Lower bounds from smaller clusters, for charges (+2, +2, −1, −2) of masses (3, 3, 1, 1)

Four point charges move in continuous three-dimensional space, with H = Σ pᵢ²/2mᵢ + Σᵢ<ⱼ qᵢqⱼ/rᵢⱼ and ħ = 1. Particles 1 to 4 have charges +2, +2, −1, −2 and masses 3, 3, 1, 1. E is the bottom of the spectrum, at zero total momentum, with identical particles symmetric in space. Labels such as 13 name groups of particles. Bound E by splitting H.

Bounds are rounded outwards (lower ones down, upper ones up). Gaps, and percentages of them, come from the printed numbers.

If H is split into pieces, E is at least the sum of their ground energies. An attraction −g/r with kinetic energy νk²/2, where the momentum k is conjugate to the separation, has the ground energy −g²/(2ν). An isolated pair has ν = 1/mᵢ + 1/mⱼ:
attracting pairs | g | ν | energy alone
13, 23 | 2 | 4/3 | −1.5
14, 24 | 4 | 4/3 | −6

Drop the repulsions (12, 34) and divide each particle's kinetic energy equally among its attractions. Rounded down, the pairs get ν₁₃ = ν₁₄ = ν₂₃ = ν₂₄ = 2/3, so E ≥ −½[2 × 4/(2/3) + 2 × 16/(2/3)] = −30.000. Better, particle 1 gives all to 14; 2 gives all to 24; 3 gives 0.5 to 13 and 0.5 to 23; 4 gives 0.5 to 14 and 0.5 to 24. Then ν₁₃ = ν₂₃ = 0.5; ν₁₄ = ν₂₄ = 5/6, and E ≥ −½[2 × 4/0.5 + 2 × 16/(5/6)] = −27.200.

At zero total momentum p₁ can be eliminated, and any combination Σcₙpₙ with cⱼ − cᵢ = 1 (and c₁ = 0) is conjugate to the separation of i and j. A semidefinite program picks
k₁₃ = 0.254p₂ + p₃ + 0.164p₄, ν₁₃ = 0.757
k₁₄ = 0.518p₂ + 0.334p₃ + p₄, ν₁₄ = 1.06
k₂₃ = −0.254p₂ + 0.746p₃ − 0.09p₄, ν₂₃ = 0.757
k₂₄ = −0.518p₂ − 0.184p₃ + 0.482p₄, ν₂₄ = 1.06
To three decimals, Σνk² is 0.667p₂² + 1.332p₃² + 1.333p₄² + 0.667p₂·p₃ + 0.667p₂·p₄ + 0.667p₃·p₄, and twice the kinetic energy is 0.667p₂² + 1.333p₃² + 1.333p₄² + 0.667p₂·p₃ + 0.667p₂·p₄ + 0.667p₃·p₄. Unrounded, the latter minus the former is positive semidefinite. So E ≥ −½[2 × 4/0.757 + 2 × 16/1.06] ≥ −20.379.

A triple can also keep part of a repulsion. Each takes a positive part of the kinetic form, which fixes its three ν (rounded here, with their shares of the isolated values; the rest of each is spent in triples that lack that pair). Its energy is at least inf (hφ)/φ for its Hamiltonian h and any φ > 0 (Barta). Here log φ is a polynomial of 255 terms in compactified distances, and Bernstein expansions verify the infimum. With optimized shares:
134 (and likewise 234): potential −1.24/r₁₃ − 0.76/r₁₄ + 1/r₃₄, with ν₁₃ = 0.5980 (45%), ν₁₄ = 0.2695 (20%), ν₃₄ = 0.1518 (7.6%). Its pair 13 alone would have −1.286, and the triple is above −1.2930.
123: potential −0.76/r₁₃ − 0.76/r₂₃ + 0.44/r₁₂, with ν₁₃ = 0.5787 (43%), ν₂₃ = 0.5787 (43%), ν₁₂ = 0.0102 (1.5%). Its pair 13 alone would have −0.4990, and the triple is above −0.8393.
124: potential −3.24/r₁₄ − 3.24/r₂₄ + 3.56/r₁₂, with ν₁₄ = 1.055 (79%), ν₂₄ = 1.055 (79%), ν₁₂ = 0.158 (24%). Its pair 14 alone would have −4.975, and the triple is above −5.1763.
So E ≥ −2 × 1.2930 − 0.8393 − 5.1763 ≥ −8.602.

From above, 200 correlated Gaussians give E ≤ −7.931, in ball arithmetic. Relative to that energy:
pieces | E ≥ | gap | seconds
pairs, equal shares | −30.000 | 278% | –
pairs, tuned shares | −27.200 | 243% | –
pairs, mixed momenta | −20.379 | 157% | 0.03
triples | −8.602 | 8.5% | 82
Thus −8.602 ≤ E ≤ −7.931, from the row for triples. Triples close 95% of the gap that pairs leave.

The rest is uncertified. The triples' own trial energies add up to −8.558, so up to about 6.6% of their gap comes from bounding them, and the rest from the splitting. With the repulsions dropped, the best triples would give about −19.7. In the Gaussian state the repulsion is 4.56 (12) and 2.02 (34), or 53% of the pairs' gap of 12.448. Each triple's mean in that state exceeds its bound. The last column is the loss, relative to |E|, of the best splitting without that triple and its copies.
triple | mean | excess, over all copies | loss without it
134 (×2) | −1.0764 | 0.4332 | 28%
123 | −0.7416 | 0.0977 | 2.9%
124 | −5.0367 | 0.1396 | 82%

The relaxations' optimal ⟨1/r⟩, beside the Gaussian state's:
pairs | coupling | pairs' optimum | triples' optimum | Gaussians
12 | +4 | dropped | 1.1 | 1.14
13, 23 | −2 | 2.64 | 1.4 | 1.25
14, 24 | −4 | 3.77 | 2.2 | 2.18
34 | +2 | dropped | 0.83 | 1.01